Local energies for the transverse-field Ising model on a trigonal bipyramid

The bonds ⟨ij⟩ are 1–2, 1–3, 1–4, 1–5, 2–3, 2–4, 2–5, 3–4, 3–5. With Pauli matrices, H = Σ J ZᵢZⱼ − Σ h Xᵢ. Enclose the lowest eigenvalue E₀ for
  (a) J = 2; h = 4 on sites 4, 5 and 1 elsewhere
  (b) J = 1; h = 2
  (c) J = −1 on 1–2, 1–3, 2–3 and −2 elsewhere; h = 1

Bounds are rounded outwards (lower ones down, upper ones up). Percentages come from the rounded numbers as printed.

(a) No off-diagonal element is positive, so by Perron–Frobenius some ground state is nonnegative and has every symmetry. Up to the site permutations (1 2 3), (1 2) and (4 5), and flipping all spins, the amplitudes (with their weights) are ψ₁ on ↑↑↑↑↑ (2), ψ₂ on ↓↑↑↑↑ (6), ψ₃ on ↑↑↑↓↑ (4), ψ₄ on ↓↓↑↑↑ (6), ψ₅ on ↓↑↑↓↑ (12), ψ₆ on ↑↑↑↓↓ (2). The weight w counts the configurations that share an amplitude. H is symmetric for the squared norm Σ wψ², and ⟨H⟩ = Σ wψ(Hψ)/Σ wψ². On the amplitudes, H acts as
  (Hψ)₁ = 18ψ₁ − 3ψ₂ − 8ψ₃
  (Hψ)₂ = −ψ₁ + 2ψ₂ − 2ψ₄ − 8ψ₅
  (Hψ)₃ = −4ψ₁ + 6ψ₃ − 3ψ₅ − 4ψ₆
  (Hψ)₄ = −2ψ₂ − 6ψ₄ − 8ψ₅ − ψ₆
  (Hψ)₅ = −4ψ₂ − ψ₃ − 4ψ₄ − 4ψ₅
  (Hψ)₆ = −8ψ₃ − 3ψ₄ − 6ψ₆
The row sums are 7, −9, −5, −17, −13, −17, so E₀ ≥ −17 (Gershgorin).

For any positive ψ, the lowest level is a weighted average of the entry-by-entry ratios Hψ/ψ, as the overlap of ψ with that nonnegative ground state shows. So the least ratio is a lower bound (Barta), while ⟨H⟩ is an upper bound. ψ = (1, 3, 2, 6, 4, 5) gives Hψ = (−7, −39, −24, −79, −54, −64), with ratios of about −7, −13, −12, −13.17, −13.5, −12.8. The least gives E₀ ≥ −27/2 = −13.5, and ⟨H⟩ = (−14 − 702 − 192 − 2844 − 2592 − 640)/(2 + 54 + 16 + 216 + 192 + 50) = −3492/265 ≤ −13.1773.

ψ = (5, 19, 11, 38, 26, 28) gives Hψ = (−55, −251, −144, −502, −343, −370), with ratios of about −11, −13.21, −13.09, −13.21, −13.19, −13.21. The least gives E₀ ≥ −185/14 ≥ −13.2143, and ⟨H⟩ = (−550 − 28614 − 6336 − 114456 − 107016 − 20720)/(50 + 2166 + 484 + 8664 + 8112 + 1568) ≤ −13.1957.

Hence −13.2143 ≤ E₀ ≤ −13.1957, a gap of 0.26% of the trial energy's depth below the best unsymmetrized configuration (at −6). Numerically (uncertified) E₀ ≈ −13.1962, so the lower bound has 97% of the slack.

(b) Now
  (Hψ)₁ = 9ψ₁ − 6ψ₂ − 4ψ₃
  (Hψ)₂ = −2ψ₁ + ψ₂ − 4ψ₄ − 4ψ₅
  (Hψ)₃ = −2ψ₁ + 3ψ₃ − 6ψ₅ − 2ψ₆
  (Hψ)₄ = −4ψ₂ − 3ψ₄ − 4ψ₅ − 2ψ₆
  (Hψ)₅ = −2ψ₂ − 2ψ₃ − 2ψ₄ − 5ψ₅
  (Hψ)₆ = −4ψ₃ − 6ψ₄ − 3ψ₆
The row sums are −1, −9, −7, −13, −11, −13, so E₀ ≥ −13.

ψ = (2, 4, 3, 5, 4, 5) gives Hψ = (−18, −36, −29, −57, −44, −57), with ratios of about −9, −9, −9.67, −11.4, −11, −11.4. The least gives E₀ ≥ −57/5 = −11.4, and ⟨H⟩ = (−72 − 864 − 348 − 1710 − 2112 − 570)/(8 + 96 + 36 + 150 + 192 + 50) = −1419/133 ≤ −10.6691.

ψ = (6, 12, 10, 18, 14, 19) gives Hψ = (−58, −128, −104, −196, −150, −205), with ratios of about −9.67, −10.67, −10.4, −10.89, −10.71, −10.79. The least gives E₀ ≥ −98/9 ≥ −10.8889, and ⟨H⟩ = (−696 − 9216 − 4160 − 21168 − 25200 − 7790)/(72 + 864 + 400 + 1944 + 2352 + 722) ≤ −10.7381.

ψ = (23, 49, 40, 75, 57, 79) gives Hψ = (−247, −525, −426, −807, −613, −847), with ratios of about −10.74, −10.71, −10.65, −10.76, −10.75, −10.72. The least gives E₀ ≥ −10.76, and ⟨H⟩ = (−11362 − 154350 − 68160 − 363150 − 419292 − 133826)/(1058 + 14406 + 6400 + 33750 + 38988 + 12482) ≤ −10.7405.

Hence −10.76 ≤ E₀ ≤ −10.7405, a gap of 0.25% of the trial energy's depth below the best unsymmetrized configuration (at −3). Numerically E₀ ≈ −10.7406, so the lower bound has over 99% of the slack.

(c) Now
  (Hψ)₁ = −15ψ₁ − 3ψ₂ − 2ψ₃
  (Hψ)₂ = −ψ₁ − 3ψ₂ − 2ψ₄ − 2ψ₅
  (Hψ)₃ = −ψ₁ − 3ψ₃ − 3ψ₅ − ψ₆
  (Hψ)₄ = −2ψ₂ + 5ψ₄ − 2ψ₅ − ψ₆
  (Hψ)₅ = −ψ₂ − ψ₃ − ψ₄ − ψ₅
  (Hψ)₆ = −2ψ₃ − 3ψ₄ + 9ψ₆
The row sums are −20, −8, −8, 0, −4, 4, so E₀ ≥ −20.

ψ = (6, 1, 1, 1, 1, 1) gives Hψ = (−95, −13, −13, 0, −4, 4), with ratios of about −15.83, −13, −13, 0, −4, 4. The least gives E₀ ≥ −95/6 ≥ −15.8334, and ⟨H⟩ = (−1140 − 78 − 52 − 48 + 8)/(72 + 6 + 4 + 6 + 12 + 2) = −655/51 ≤ −12.8431.

ψ = (20, 2, 2, 1, 1, 1) gives Hψ = (−310, −30, −30, −2, −6, 2), with ratios −15.5, −15, −15, −2, −6, 2. The least gives E₀ ≥ −31/2 = −15.5, and ⟨H⟩ = (−12400 − 360 − 240 − 12 − 72 + 4)/(800 + 24 + 16 + 6 + 12 + 2) = −654/43 ≤ −15.2093.

ψ = (70, 6, 6, 1, 1, 1) gives Hψ = (−1080, −92, −92, −10, −14, −6), with ratios of about −15.43, −15.33, −15.33, −10, −14, −6. The least gives E₀ ≥ −108/7 ≥ −15.4286, and ⟨H⟩ = (−151200 − 3312 − 2208 − 60 − 168 − 12)/(9800 + 216 + 144 + 6 + 12 + 2) = −7848/509 ≤ −15.4184.

Hence −15.4286 ≤ E₀ ≤ −15.4184, a gap of 2.4% of the trial energy's depth below the best unsymmetrized configuration (at −15). Numerically E₀ ≈ −15.4205, so the lower bound has 79% of the slack.